Casimir bounds for a Heisenberg magnet on a tree of eleven sites

Site i has spin sᵢ and spin vector Sᵢ (ħ = 1). Enclose the lowest eigenvalue E₀ of
  (a) H = S₁·S₂ + 4S₂·S₃ + S₃·S₄ + 3S₃·S₅ + 3S₅·S₆ + S₆·S₇ + 3S₆·S₈ + 4S₈·S₉ + 4S₉·S₁₀ + 4S₉·S₁₁, with all spins 1
  (b) H = 3S₁·S₂ + 3S₂·S₃ + S₃·S₄ + S₃·S₅ + 2S₅·S₆ + 3S₆·S₇ + 2S₆·S₈ + 3S₈·S₉ + 2S₉·S₁₀ + S₉·S₁₁, with spin 3/2 on sites 1, 6, 7 and 8; 1/2 on sites 2, 3, 4, 5, 9, 10 and 11
  (c) H = 3S₁·S₂ + 3S₂·S₃ + 3S₃·S₄ + 3S₃·S₅ − S₅·S₆ − S₆·S₇ − S₆·S₈ − S₈·S₉ + S₉·S₁₀ + S₉·S₁₁, with all spins 1/2

Bounds are rounded outwards (lower ones down, upper ones up). Percentages come from the rounded numbers as printed.

(a) Giving each term its own lowest eigenvalue, E₀ ≥ −56. Larger blocks can do better, and the addition of angular momenta solves some of them.

If the spins of two groups of sites add up to p ≥ q, the scalar product of their spin vectors is at least −q(p + 1). Allowing stars (a site with some of its neighbours), write H as the sum of the left sides in
  S₂·(S₁ + S₃) ≥ −1·3 = −3
  2S₃·(S₂ + S₅) ≥ −2·1·3 = −6
  S₃·(S₂ + S₄ + S₅) ≥ −1·4 = −4
  2S₆·(S₅ + S₈) ≥ −6
  S₆·(S₅ + S₇ + S₈) ≥ −4
  4S₉·(S₈ + S₁₀ + S₁₁) ≥ −4·1·4 = −16
The shared terms add up: 1 + 2 + 1 = 4 for S₂·S₃; 2 + 1 = 3 for S₃·S₅, S₅·S₆, S₆·S₈. So E₀ ≥ −39.

For an upper bound, take the state with
  S₂ + S₄ + S₅ (spin 3) and S₃ coupled to spin 2 down, with scalar product −4 and ⟨S₂ᶻ⟩ = ⟨S₄ᶻ⟩ = ⟨S₅ᶻ⟩ = −8/9, ⟨S₃ᶻ⟩ = 2/3
  S₈ + S₁₀ + S₁₁ (spin 3) and S₉ coupled to spin 2 down, with scalar product −4 and ⟨S₈ᶻ⟩ = ⟨S₁₀ᶻ⟩ = ⟨S₁₁ᶻ⟩ = −8/9, ⟨S₉ᶻ⟩ = 2/3
  S₁ᶻ = S₆ᶻ = 1, S₇ᶻ = −1
In a group of sites at its largest spin p, Sᵢ acts as sᵢ/p times the group's spin, and an inner bond gives sᵢsⱼ. The moments follow from a rule: if spins p and q are coupled to total spin S with Sᶻ = S, the first has the mean z component [S(S+1) + p(p+1) − q(q+1)]/(2S + 2). A bond between separate factors of the state gives ⟨Sᵢᶻ⟩⟨Sⱼᶻ⟩. This gives ⟨H⟩ = −8/9 + 4·(−4/3) − 4/3 + 3·(−4/3) + 3·(−8/9) − 1 + 3·(−8/9) + 4·(−4/3) + 4·(−4/3) + 4·(−4/3) = −305/9 ≤ −33.8888.

Hence −39 ≤ E₀ ≤ −33.8888, a gap of 15% of the trial energy's depth below the spectrum's mean (at 0).

(b) Term by term, E₀ ≥ −139/4.

Allowing stars, write H as the sum of the left sides in
  S₁·S₂ ≥ −(1/2)·(5/2) = −5/4
  S₆·S₇ ≥ −(3/2)·(5/2) = −15/4
  S₈·S₉ ≥ −5/4
  2S₂·(S₁ + S₃) ≥ −2·(1/2)·3 = −3
  S₃·(S₂ + S₄ + S₅) ≥ −5/4
  2S₆·(S₅ + S₇ + S₈) ≥ −2·(3/2)·(9/2) = −27/2
  S₉·(S₈ + S₁₀) ≥ −(1/2)·3 = −3/2
  S₉·(S₈ + S₁₀ + S₁₁) ≥ −(1/2)·(7/2) = −7/4
Here 1 + 2 = 3 for S₁·S₂, S₆·S₇; 1 + 1 + 1 = 3 for S₈·S₉; 2 + 1 = 3 for S₂·S₃; 1 + 1 = 2 for S₉·S₁₀. So E₀ ≥ −109/4 = −27.25.

For an upper bound, take the state with
  S₂ + S₄ (spin 1) and S₁ + S₃ (spin 2) coupled to spin 1 down, with scalar product −3 and ⟨S₁ᶻ⟩ = −9/8, ⟨S₂ᶻ⟩ = ⟨S₄ᶻ⟩ = 1/4, ⟨S₃ᶻ⟩ = −3/8
  S₅ + S₇ + S₈ (spin 7/2) and S₆ + S₉ (spin 2) coupled to spin 3/2 up, with scalar product −9 and ⟨S₅ᶻ⟩ = 27/70, ⟨S₆ᶻ⟩ = −9/10, ⟨S₇ᶻ⟩ = ⟨S₈ᶻ⟩ = 81/70, ⟨S₉ᶻ⟩ = −3/10
  S₁₀ᶻ = S₁₁ᶻ = 1/2
This gives ⟨H⟩ = 3·(−9/8) + 3·(−3/8) − 3/8 + (−3/8)·(27/70) + 2·(−27/28) + 3·(−81/28) + 2·(−81/28) + 3·(−27/28) + 2·(−3/10)·(1/2) + (−3/10)·(1/2) ≤ −24.7553.

Hence −27.25 ≤ E₀ ≤ −24.7553, a gap of 10% of the trial energy's depth below the spectrum's mean (at 0). Numerically (uncertified) E₀ ≈ −25.8232, so the lower bound has 57% of the slack.

(c) Term by term, E₀ ≥ −23/2.

Allowing stars, write H as the sum of the left sides in
  −S₅·S₆ ≥ −1/4
  −S₆·S₇ ≥ −1/4
  −S₆·S₈ ≥ −1/4
  −S₈·S₉ ≥ −1/4
  3S₁·S₂ ≥ −3·(1/2)·(3/2) = −9/4
  3S₃·(S₂ + S₄ + S₅) ≥ −3·(1/2)·(5/2) = −15/4
  S₉·(S₁₀ + S₁₁) ≥ −(1/2)·2 = −1
So E₀ ≥ −8.

For an upper bound, take the state with
  S₁₀ + S₁₁ (spin 1) and S₉ coupled to spin 1/2 down, with scalar product −1 and ⟨S₉ᶻ⟩ = 1/6, ⟨S₁₀ᶻ⟩ = ⟨S₁₁ᶻ⟩ = −1/3
  S₄ + S₅ (spin 1) and S₃ coupled to spin 1/2 up, with scalar product −1 and ⟨S₃ᶻ⟩ = −1/6, ⟨S₄ᶻ⟩ = ⟨S₅ᶻ⟩ = 1/3
  the singlet S₁·S₂ = −3/4
  S₆ᶻ = S₇ᶻ = S₈ᶻ = 1/2
This gives ⟨H⟩ = 3·(−3/4) + 3·(−1/2) + 3·(−1/2) − (1/3)·(1/2) − (1/2)·(1/2) − (1/2)·(1/2) − (1/2)·(1/6) − 1/2 − 1/2 = −7.

Hence −8 ≤ E₀ ≤ −7, a gap of 14% of the trial energy's depth below the spectrum's mean (at 0). Numerically E₀ ≈ −7.4299, so the lower bound has 57% of the slack.